The least kinetic energy at given moments

A state of a particle on the line has ⟨x⟩ = 0, ⟨x²⟩ = 31/11, ⟨x³⟩ = 0, ⟨x⁴⟩ = 177/11, ⟨x⁵⟩ = 0 and ⟨x⁶⟩ = 1425/11. Bound the least possible value T of ‖∇ψ‖² for such a state, with ‖ψ‖ = 1.

Bounds are rounded outwards (lower ones down, upper ones up). Gaps and percentages come from the rounded numbers as printed.

Every real W(x) gives T ≥ ⟨W′ − W²⟩. For W = ΣaᵢWᵢ that is a·b − a·Ma, with bᵢ = ⟨Wᵢ′⟩ and Mᵢⱼ = ⟨WᵢWⱼ⟩, and it is largest at Ma = b/2.

Take W₁ = 1:
  b₁ = 0
  M₁₁ = 1
That gains nothing.

Add W₂ = x:
  b₂ = 1
  M₁₂ = ⟨x⟩ = 0
  M₂₂ = ⟨x²⟩ = 31/11
The best field is W = 11x/62, so T ≥ ((11/62)·1)/2 = 11/124 > 0.0887.

Add W₃ = x²:
  b₃ = ⟨2x⟩ = 0
  M₁₃ = ⟨x²⟩ = 31/11
  M₂₃ = ⟨x³⟩ = 0
  M₃₃ = ⟨x⁴⟩ = 177/11
That gains nothing, as the odd moments vanish.

Add W₄ = x³:
  b₄ = ⟨3x²⟩ = 93/11
  M₁₄ = ⟨x³⟩ = 0
  M₂₄ = ⟨x⁴⟩ = 177/11
  M₃₄ = ⟨x⁵⟩ = 0
  M₄₄ = ⟨x⁶⟩ = 1425/11
The best field is W = 78x³/2141 − 131x/4282, so T ≥ (−(131/4282)·1 + (78/2141)·(93/11))/2 = 13067/94204 > 0.1387.

The given moments are those of ψ = (1 + x²/2)φ with φ = e^(−x²/4), as follows from x being Gaussian with mean 0 and variance 1 under φ². In those averages
  norm = ⟨x⁴/4 + x² + 1⟩ = 3/4 + 1 + 1 = 11/4
  kinetic = ⟨x⁶/16 − x⁴/4 + x²/4⟩ = 15/16 − 3/4 + 1/4 = 7/16
so T ≤ (7/16)/(11/4) = 7/44 < 0.1591.

So 0.1387 ≤ T ≤ 0.1591, a gap of 13% of the upper bound. The successive lower bounds 0.0887 and 0.1387 reach 56% and 87% of it.